Certified bond orders and charges of cyclopropenone in the Hubbard model

The molecule is C₃H₂O, with the SMILES O=C1C=C1. Its four heavy atoms, numbered in that order, have one π orbital each, and the four bonds are 1–2–3–4 and 2–4. The Hamiltonian is H = −t Σ hᵢⱼ + Σ εᵢnᵢ + U Σ nᵢ↑nᵢ↓, where hᵢⱼ = Σσ (c†ᵢσ cⱼσ + h.c.) hops along a bond. Here t = 1 and U = 1.5, so energies are in units of t. The site energy εᵢ is −1 on oxygen 1, and 0 elsewhere.

Consider the lowest state of this finite lattice model with four π electrons and total spin S = Sᶻ = 0, or the equal mixture if there are several. We bound its expectation values of 10 local operators X, such as h₃₄, n₁, n₃↑n₃↓ and S₃·S₄. A bond's order is ⟨hᵢⱼ⟩/2.

Bounds are rounded outwards (lower ones down, upper ones up). Ratios and percentages come from the printed numbers.

The Hückel levels are −2.303, −1, 1 and 1.303, so four free electrons close a shell below a gap of 2.000. Atom by atom, the frontier orbitals are (0.82, 0, −0.41, −0.41) at −1 and (0, 0, 0.71, −0.71) at 1. A numerical eigenvector of spin 0 over 36 determinants shows that the lowest singlet has ⟨H⟩ ≤ −4.9807, against −4.8663 for the best determinant found, a correlation energy of 0.1144. So that singlet's ⟨X⟩ lies between the least and greatest values over all moments that obey its ceiling on ⟨H⟩, make ⟨A†B⟩ a positive semidefinite matrix, and have ⟨A†Z⟩ = 0 for Z = Σnᵢ − 4 and the total Sᶻ and S⁺. They are also invariant under spin rotations and the symmetry (3↔4). A and B run over 1, cᵢσ, nᵢ, nᵢ↑nᵢ↓, cᵢ↑cᵢ↓ and the spins Sᵢ and the families below, together with adjoints, spin-rotated images and i ↔ j.

level | added | moments | ⟨H⟩ ≥ | room under the ceiling | room/correlation energy | seconds for all X
1 | nᵢ↓cᵢ↑ on the 4 atoms | 44 | −5.0177 | 0.0370 | 32% | 1.4
2 | Sᶻᵢcⱼ↑ + S⁻ᵢcⱼ↓ on the 4 bonds | 68 | −4.9850 | 0.0043 | 3.8% | 1.9
3 | Sᶻᵢcₖ↑ + S⁻ᵢcₖ↓ on the 2 pairs i, k two bonds apart; c†ⱼ↓cᵢ↑cᵢ↓ on the 4 bonds | 113 | −4.9815 | 0.0008 | 0.70% | 2.8
4 | stationarity conditions, ⟨[H, A†B]⟩ = 0, true of any eigenstate, for A and B of the form cᵢ↑ or nᵢ↓cᵢ↑ | 118 | −4.9814 | 0.0007 | 0.61% | 2.8

Each end of each interval on ⟨X⟩ has its own verified certificate.

X | free electrons | level 1 | level 2 | level 3 | level 4 | symmetry-averaged trial state
h₁₂ | 1.109 | [1.18, 1.56] | [1.323, 1.454] | [1.3635, 1.4165] | [1.3882, 1.3928] | 1.3905
h₂₃ | 1.109 | [0.81, 1.09] | [0.899, 0.995] | [0.9278, 0.9665] | [0.9442, 0.9483] | 0.9474
h₃₄ | 1.518 | [1.36, 1.67] | [1.507, 1.601] | [1.5385, 1.5760] | [1.5543, 1.5589] | 1.5579
h₃₄ − h₂₃ | 0.409 | [0.31, 0.85] | [0.520, 0.694] | [0.5750, 0.6454] | [0.6075, 0.6127] | 0.6105
n₁ | 1.759 | [1.39, 1.69] | [1.527, 1.622] | [1.5574, 1.5959] | [1.5742, 1.5780] | 1.5771
n₃ | 0.759 | [0.751, 0.890] | [0.786, 0.829] | [0.7991, 0.8162] | [0.8070, 0.8088] | 0.8076
n₁↑n₁↓ | 0.774 | [0.42, 0.70] | [0.554, 0.641] | [0.5824, 0.6174] | [0.5970, 0.6010] | 0.6003
n₃↑n₃↓ | 0.144 | [0.071, 0.143] | [0.101, 0.126] | [0.1093, 0.1194] | [0.1130, 0.1149] | 0.1145
S₂·S₃ | −0.115 | [−0.46, 0.00] | [−0.107, −0.082] | [−0.0989, −0.0893] | [−0.0948, −0.0930] | −0.0939
S₃·S₄ | −0.216 | [−0.52, 0.41] | [−0.337, −0.286] | [−0.3206, −0.3002] | [−0.3136, −0.3094] | −0.3102

Level 1 proves that bond 3–4 has a higher order than 2–3, that the interaction lowers ⟨n₃↑n₃↓⟩, that atom 1 has a negative π charge and that atom 3 has a positive π charge. Level 2 proves that the interaction lowers ⟨S₃·S₄⟩. Subtracting level 4's intervals of h₃₄ and h₂₃ would give [0.6060, 0.6147], 1.67 times as wide as bounding the difference itself.

A worse trial state raises the ceiling. At level 3 the interval for h₂₃ then grows like this:

ceiling raised by | room | interval | width/√room
0 | 0.0008 | [0.9278, 0.9665] | 1.4
0.0007 | 0.0015 | [0.9197, 0.9743] | 1.4
0.002 | 0.0028 | [0.9089, 0.9846] | 1.4
0.01 | 0.0108 | [0.8699, 1.0203] | 1.4

From the first row to the third, the width goes as the room to the power 0.54, near the ½ expected if the least energy at fixed ⟨X⟩ is quadratic in ⟨X⟩.